The Hartree–Fock weight in acetylacetone enol, from energy moments

Acetylacetone enol, C₅H₈O₂, has the SMILES C/C(O)=C/C(C)=O, whose order numbers its heavy atoms. Its heavy atoms are held planar, with these (x, y, z) in Å and their images under x → −x: C1 (0, −0.36, −2.53), C2 (0, 0.31, −1.19), O3 (0, 1.63, −1.25), C4 (0, −0.37, 0.01), C5 (0, 0.36, 1.26), C6 (0, −0.41, 2.57), O7 (0, 1.61, 1.29), H on C1 (0, −1.45, −2.43), H on C1 (−0.88, −0.05, −3.10), H on O3 (0, 1.95, −0.29), H on C6 (0, −1.49, 2.43), H on C6 (0.88, −0.12, 3.15). The other hydrogens lie on the outer bisectors, with C–H = 1.09 Å. π means odd in x. Ĥ is the Coulomb Hamiltonian of 8 of its 10 valence π electrons (46 electrons in all are frozen) in 8 orbitals: π₂² π₃² π₄² π₅² of Hartree–Fock (RHF) in cc-pVDZ, and the 4 virtual π combinations closest to the STO-3G space. Its rounded integrals define a finite-basis problem, not the continuum one. Energies are in mEh, with totals counted from E(RHF) = −343.752 Eh. The Fock levels are π₂ −594 (34% each on C6 and H), π₃ −543 (40% on O3), π₄ −496 (47% on O7), π₅ −344 (56% on C4), π₆ 176 (37% on C2), π₇ 349 (31% on C4), π₈ 635 (49% on H) and π₉ 643 (48% on H). Percentages are uncertified weights of orbitals on atoms (all H together) and, below, of vectors in excitations i → a of the RHF determinant (only the largest are listed).

ψ is the lowest of 1764 ¹A′ states (in Cs), with energy E₀. Bound w = |⟨Φ|ψ⟩|², for the RHF determinant Φ, from its Lanczos coefficients a_k (diagonal) and b_k, which encode its energy moments, and a sharp floor under the second level. Bounds are rounded outwards. Widths are taken from the printed bounds; other table entries, intermediate steps and diagnostics use unrounded values.

As exceptions, (V/D)², the share of the variance and the share of the slack come from the printed numbers.

The second ¹A′ level (89% π₅ → π₆), rounded down, is β = 248. A verified Cholesky factorization of Ĥ − β plus a rank-one term proves that only ψ lies below it (this step needs the whole matrix, and is not timed below). So w is Φ's whole weight below 248. These are the heaviest excitations in ψ, each with the norm V and mean energy D of its part of ĤΦ, and the first-order weight (V/D)² (all uncertified):
excitation | coupling V | energy D | (V/D)² | weight in ψ
π₅² → π₆² | 56 | 650 | 0.0074 | 0.0060
π₅² → π₇² | 72 | 887 | 0.0066 | 0.0052
π₄² → π₆² | 56 | 1001 | 0.0031 | 0.0042
π₄² → π₆ π₇ | 48 | 1303 | 0.0014 | 0.0030
π₅² → π₆ π₇ | 29 | 874 | 0.0011 | 0.0029

Their V² make up 33% of the variance, b₁² = 210.32². With a₁ = 0, Cantelli's inequality gives w ≥ 248²/(248² + 210.32²) ≈ 0.581. Next, a₂ = 1288.03, so the Ritz values are 644.015 ∓ √(644.015² + 210.32²) = −33.47 and 1321.50. As E₀ is below the first, averaging (Ĥ − 1321.50)² in Φ gives w ≤ (210.32² + 1321.50²)/1354.97² ≈ 0.976 (Gauss). For the other side, the pivots of the Lanczos matrix minus β start from d₁ = −248, with d₂ = 1288.03 − 248 + 210.32²/248 = 1218.4. Closing the chain with a* = β + b₂²/d₂ = 248 + 499.61²/1218.4 = 452.9 makes β an eigenvalue, with the levels −52.3, 248 and 1545.2 (Gauss–Radau) and the lowest eigenvector (1, −0.2486, 0.2458). No spectrum with these moments has less weight below β (Chebyshev–Markov–Stieltjes), so w ≥ 1/(1 + 0.2486² + 0.2458²) ≈ 0.891.

Repeating this for 10 steps (16 ms to find a_k and b_k), the lowest levels also enclose E₀ (Lehmann, Ritz). The last column uses the uncertified w = 0.95552:
k | a_k | b_k | d_k | a* | E₀ ≥ | E₀ ≤ | w ≥ | w ≤ | width/(1 − w)
1 | 0 | 210 | −248 | 70 | −178.4 | 0 | 0.581 | 1 | 9.4
2 | 1288 | 500 | 1218 | 453 | −52.3 | −33.4 | 0.891 | 0.976 | 1.9
3 | 1595 | 848 | 1142 | 878 | −42.6 | −37.7 | 0.937 | 0.967 | 0.67
4 | 2265 | 1057 | 1386 | 1054 | −40.4 | −38.8 | 0.951 | 0.962 | 0.25
5 | 2154 | 1376 | 1100 | 1970 | −39.99 | −39.32 | 0.9537 | 0.9595 | 0.13
6 | 3009 | 1285 | 1038 | 1838 | −39.88 | −39.61 | 0.9546 | 0.9574 | 0.063
7 | 3246 | 1387 | 1408 | 1613 | −39.83 | −39.72 | 0.9551 | 0.9564 | 0.029
8 | 2935 | 1450 | 1322 | 1839 | −39.806 | −39.762 | 0.95533 | 0.95591 | 0.013
9 | 3159 | 1341 | 1320 | 1610 | −39.797 | −39.780 | 0.95544 | 0.95569 | 0.0056
10 | 2913 | 1480 | 1303 | 1929 | −39.7939 | −39.7867 | 0.95548 | 0.95561 | 0.0029

At k = 3, 62% of the slack is in the lower bound, whose spectrum puts 0.039 at 248. The true second level has 0.0077, and the heaviest excited levels have 0.0077 at 248 (89% π₅ → π₆), 0.0038 at 345 (42% π₄ → π₆) and 0.0037 at 787 (28% π₅² → π₇²), uncertified. Lowering β to 104 or 18 would leave w ≥ 0.875 or 0.604. Knowing E₀ = −39.79 would give Eckart's w ≥ 248/287.79 ≈ 0.861, and Gordon's w ≤ 1/(1 + (39.79/210.32)²) ≈ 0.966, and then [0.945, 0.960] at k = 2, [0.9533, 0.9573] at k = 3 and [0.9549, 0.9562] at k = 4.

Varying C2–C4 (moving its two sides rigidly), with new orbitals each time:
C2–C4 | b₁ | a₂ | b₂ | β | w ≥ (Cantelli) | w at k = 2 | w later | heaviest excitation
1.20 Å | 205 | 1354 | 482 | 290 | 0.666 | [0.922, 0.979] | [0.9651, 0.9681] at k = 5 | 0.51% π₄² → π₆²
1.38 Å | 210 | 1288 | 500 | 248 | 0.581 | [0.891, 0.976] | [0.9546, 0.9574] at k = 6 | 0.60% π₅² → π₆²
1.50 Å | 212 | 1271 | 501 | 215 | 0.508 | [0.868, 0.975] | [0.9485, 0.9530] at k = 6 | 0.83% π₅² → π₆²
1.70 Å | 208 | 1289 | 491 | 168 | 0.394 | [0.837, 0.976] | [0.9478, 0.9517] at k = 7 | 0.87% π₅² → π₆²

So w falls at each step up to 1.50 Å.